Diffusion coefficient of a generalized exclusion process with up to 2 particles a site

Each site of an infinite chain holds 0 to 2 particles. Strings of adjacent sites change at these rates:
10 ⇌ 01: 4 both ways
11 ⇌ 02: 4 both ways
20 ⇌ 11: 4 both ways
21 ⇌ 12: 2 both ways
In equilibrium the sites are independent, and 0, 1, 2 have probabilities 1/7, 2/7, 4/7. Particles are conserved, so there is no gap: if nothing else is conserved, hydrodynamics predicts that a wave of small wave number k relaxes at the rate Dk². Bound the Green–Kubo coefficient D.

Bounds are rounded outwards (lower ones down, upper ones up). Percentages come from the printed bounds, and the one after “at least” is rounded down.

The density is 10/7, and the particle number's variance per site is χ = 26/49. By the Varadhan–Spohn formula, Dχ is the infimum of ΣPc(d + δG)². The sum is over the forward moves, of probability P, rate c and particle displacement d, and δG is the change in any weighted count G of local patterns. G = 0 gives Dχ ≤ (2/49)(4) + (4/49)(4) + (4/49)(4) + (8/49)(2) = 8/7, so D ≤ 28/13.

Upper bounds. Let N count a pattern, with * for any site. Scaling one count optimally removes b²/A, where b = ΣPc·d·δG and A = ΣPc·δG². For G = N(12) − N(21), the flux Pc splits by (d, δG) as (1, −1): 576/2401, (1, 0): 216/343, (1, 1): 512/2401, (1, 2): 144/2401. The distinct gains from a pattern of up to 3 sites that contains no 0, alone or less its mirror image:
G | b | A | D ≤
N(12) | 16/343 | 208/343 | 2.148
N(112) | 32/2401 | 0.5921 | 2.154
N(122) | 64/2401 | 0.3922 | 2.151
N(12) − N(21) | 32/343 | 1664/2401 | 2.131
N(112) − N(211) | 64/2401 | 0.3193 | 2.150
N(122) − N(221) | 128/2401 | 0.5233 | 2.144

Lower bounds. Take other reversible rates a, of either sign, on the same moves, such that forward minus backward rates in a window equal h(window less its last site) − h(window less its first). Then ΣPa·δG = 0 for every G, and Cauchy–Schwarz gives Dχ ≥ (ΣPad)²/Σ(Pa²/c).
With each rule padded to 2 sites, take a = 3 for 10→01, 5 for 11→02, 5 for 20→11, 2 for 21→12. Then h = 3[1] + 5[2], where brackets test a pattern. So Dχ ≥ (62/49)²/(141/98), and D ≥ 2.097.
With each rule padded to 4 sites, take a = 10 for 0100→0010, 13 for 0101→0011, 10 for 0102→0012, 13 for 1100→1010, 16 for 1101→1011, 13 for 1102→1012, 10 for 2100→2010, 13 for 2101→2011, 10 for 2102→2012, 14 for 0110→0020, 15 for 0111→0021, 16 for 0112→0022, 14 for 1110→1020, 15 for 1111→1021, 16 for 1112→1022, 12 for 2110→2020, 13 for 2111→2021, 14 for 2112→2022, 14 for 0200→0110, 14 for 0201→0111, 12 for 0202→0112, 15 for 1200→1110, 15 for 1201→1111, 13 for 1202→1112, 16 for 2200→2110, 16 for 2201→2111, 14 for 2202→2112, 5 for 0210→0120, 6 for 0211→0121, 6 for 0212→0122, 6 for 1210→1120, 7 for 1211→1121, 7 for 1212→1122, 6 for 2210→2120, 7 for 2211→2121, 7 for 2212→2122. Then h = 10[*1*] + 3[*11] + 14[*2*] + [*21] + 2[*22] − 3[1*1] + 3[11*] − [111] − 4[112] + [12*] + 3[121] − [122] + 2[2*2] − 4[211] − 3[212] + 2[22*] − [221] − 4[222]. So Dχ ≥ (1340/343)²/(32484/2401), and D ≥ 2.126.

Optimizing over all patterns, or all such rates, within a window:
sites | independent choices of a | D ≥ | D ≤ | seconds
2 | 2 | 2.097 | 2.1302 | <0.01
3 | 2 | 2.097 | 2.12940 | 0.01
4 | 8 | 2.1272 | 2.12929 | 0.2
5 | 16 | 2.1275 | 2.12927 | 0.9
6 | 54 | 2.12905 | – | 0.7

So 2.12905 ≤ D ≤ 2.12927, a width of 0.010% of the upper bound. The uncorrelated estimate G = 0 is too high by at least 1.1%. With the same rates at other densities (a on 5 sites, G on 4):
density | bound from G = 0 | D ≥ | D ≤
26/103 | 3.032 | 3.017 | 3.019
14/19 | 2.487 | 2.452 | 2.457
78/43 | 2.033 | 2.024 | 2.026
666/343 | 2.006 | 2.003 | 2.004